The saturation field of the Kondo–Heisenberg model on the cross-linked ladder

Spin-½ electrons move on an infinite one-dimensional lattice with sites A and B in each cell. Each site i also has a localized spin ½, labelled i′. Each cell's bonds, with the far end's cell offset in brackets, are of three types:
  α (legs): A–A(1), B–B(1), with t = 1, J′ = 0.2
  β (rungs): A–B, with t = 1.5, J′ = 0.45
  γ (diagonals): A–B(1), B–A(1), with t = −0.5, J′ = 0.05
Each site has five bonds.

  H = Σ_bonds [−t T_ij + J′ S_i′·S_j′] + Σ_sites J_K S_i·S_i′,

with T_ij = Σ_σ (c†_iσ c_jσ + h.c.), n_i = n_i↑ + n_i↓ and S_i the spin at i. Here J_K = 6. There is n = 1 electron per site. A field adds −ω times the total Sᶻ. What is the least ω = ω_c at which the state with all spins up is a ground state?

Bounds are rounded outwards (lower ones down, upper ones up), and Lanczos's values of Δ up. Percentages come from the printed bounds.

A lower bound on ω_c. The polarized state cannot hop, and is an eigenstate of H with energy 259/160 per site. If one flipped spin changes H by Δ, a dilute gas of them wins for ω < −Δ. Apply 2 S⁻_A − S⁻_A′ − 2 S⁻_B + S⁻_B′, summed over the cells R with phase exp(ikR) at k = π. Lanczos's recursion from this state has the diagonal elements −5.57, ≈−0.96580, ≈−4.6638, ≈−1.6132, ≈−4.2197 and squared couplings 18.1796, ≈16.843, ≈10.001, ≈12.267. Numbers marked ≈ are rounded from exact fractions, which the later steps use. Two vectors give Δ ≤ −8.1134, and further ones −9.3563, −9.7296 and −9.8834.
A larger basis has every configuration, up to translation, that H reaches in a few steps from a flip within one site. With 102 of them, the lowest Δ is about −8.273 at k = 0, −8.428 at π/6, −8.817 at π/3, −9.284 at π/2, −9.699 at 2π/3, −9.977 at 5π/6 and −10.074 at π. At k = π the proved bounds are:
steps | configurations | ω_c is at least
1 | 14 | 9.3204
2 | 22 | 9.7755
3 | 30 | 9.9316
4 | 38 | 9.9986
6 | 54 | 10.0493
9 | 78 | 10.0692
12 | 102 | 10.0741
The flip can also fall apart. A hole at k = π changes H by at most −6.0000, and a distant down electron at k = 0 by at most −4.0000, so ω_c ≥ 10, which is no better.

An upper bound. Spread the terms of one cell of H − ωSᶻ − μ Σ n_i over equivalent places in a cluster operator h, or in several (I, II, …). The whole is then a positive sum of symmetric copies of these, so if all spins up is lowest in each, it is an exact ground state. The table has the least ω for which this was proved, with each type of term's total shared equally and with the shares optimized. In equal sharing, each of several clusters counts once for every symmetric copy that it has per cell. All sites are equivalent. Sites are named by position, so B1 is site B of cell 1.
row | sites | bonds | equal weights | optimized | excess over 10.0741 | seconds
(a) | A0 B0; A0 A1; A0 B1 | 1β; 1α; 1γ | 18.348 | 12.540 | 24% | 0.6
(b) | A0 B0 A1 | 1α 1β 1γ | 11.190 | 10.530 | 4.5% | 0.2
(c) | A0 B0 A1 B1 | 2α 2β 2γ | 10.391 | 10.391 | 3.1% | 0.5

Row (a), with sites numbered from 1 as listed, has bonds β 12 in I, α 12 in II and γ 12 in III. At ω = 12.54 and μ = 0, take
  h on I = −1.5 T_12 + 4.049(S_1·S_1′ + S_2·S_2′)/2 + 0.45 S_1′·S_2′ − 8.389(Sᶻ_1 + Sᶻ_2)/2 − 8.724(Sᶻ_1′ + Sᶻ_2′)/2.
  h on II = −2 T_12 + 5.14(S_1·S_1′ + S_2·S_2′)/2 + 0.4 S_1′·S_2′ − 11.033(Sᶻ_1 + Sᶻ_2)/2 − 10.718(Sᶻ_1′ + Sᶻ_2′)/2.
  h on III = T_12 + 2.811(S_1·S_1′ + S_2·S_2′)/2 + 0.1 S_1′·S_2′ − 5.658(Sᶻ_1 + Sᶻ_2)/2 − 5.638(Sᶻ_1′ + Sᶻ_2′)/2.
All spins up has −7.43175, −9.4905 and −4.92025. With Sᶻ lower by ½, 1, 3/2, … the lowest levels exceed that by about 0.09, 0.0004, 2.62, 3.31, 7.03, 8.70, 13.01, 17.11 on I; 0.12, 0.0005, 3.40, 4.21, 8.72, 10.74, 16.35, 21.75 on II; 0.06, 0.00003, 1.70, 2.21, 4.52, 5.64, 8.53, 11.30 on III. So ω_c ≤ 12.54.

Row (b) has bonds α 13, β 12, γ 23. At ω = 10.53 and μ = 0.788, take
  h = −2 T_13 − 1.5 T_12 + T_23 + 7.301 S_1·S_1′ + 1.499 S_2·S_2′ + 3.2 S_3·S_3′ + 0.4 S_1′·S_3′ + 0.45 S_1′·S_2′ + 0.1 S_2′·S_3′ − 0.119 n_1 − 0.749 n_2 − 0.708 n_3 − 10.997 Sᶻ_1 − 3.935 Sᶻ_2 − 6.128 Sᶻ_3 − 12.613 Sᶻ_1′ − 2.867 Sᶻ_2′ − 5.58 Sᶻ_3′.
All spins up has −19.3985. The levels exceed that by about 0.03, 0.00007, 0.02, 1.76, 2.71, 5.76, 7.91, 11.87, 16.88, 22.04, 33.50, 42.12. So ω_c ≤ 10.53.

Row (c) has bonds α 13 24, β 12 34, γ 14 23. At ω = 10.4 and μ = 1, take
  h = −2(T_13 + T_24)/2 − 1.5(T_12 + T_34)/2 + (T_14 + T_23)/2 + 12(S_1·S_1′ + S_2·S_2′ + S_3·S_3′ + S_4·S_4′)/4 + 0.4(S_1′·S_3′ + S_2′·S_4′)/2 + 0.45(S_1′·S_2′ + S_3′·S_4′)/2 + 0.1(S_1′·S_4′ + S_2′·S_3′)/2 − 2(n_1 + n_2 + n_3 + n_4)/4 − 20.8(Sᶻ_1 + Sᶻ_2 + Sᶻ_3 + Sᶻ_4)/4 − 20.8(Sᶻ_1′ + Sᶻ_2′ + Sᶻ_3′ + Sᶻ_4′)/4.
All spins up has −19.5625. The levels exceed that by about 0.10, 0.005, 0.43, 1.36, 2.82, 4.53, 6.28, 7.69, 11.48, 14.93, 18.42, 22.16, 26.43, 31.20, 36.50, 41.60. So ω_c ≤ 10.4. The table's 10.391 has a separate certificate, not shown, with less rounded coefficients.

Result: 10.0741 ≤ ω_c ≤ 10.391. So no larger complex can lie more than 0.3169 per flip below the best of the trial states. The upper bound comes from the separate certificate for row (c).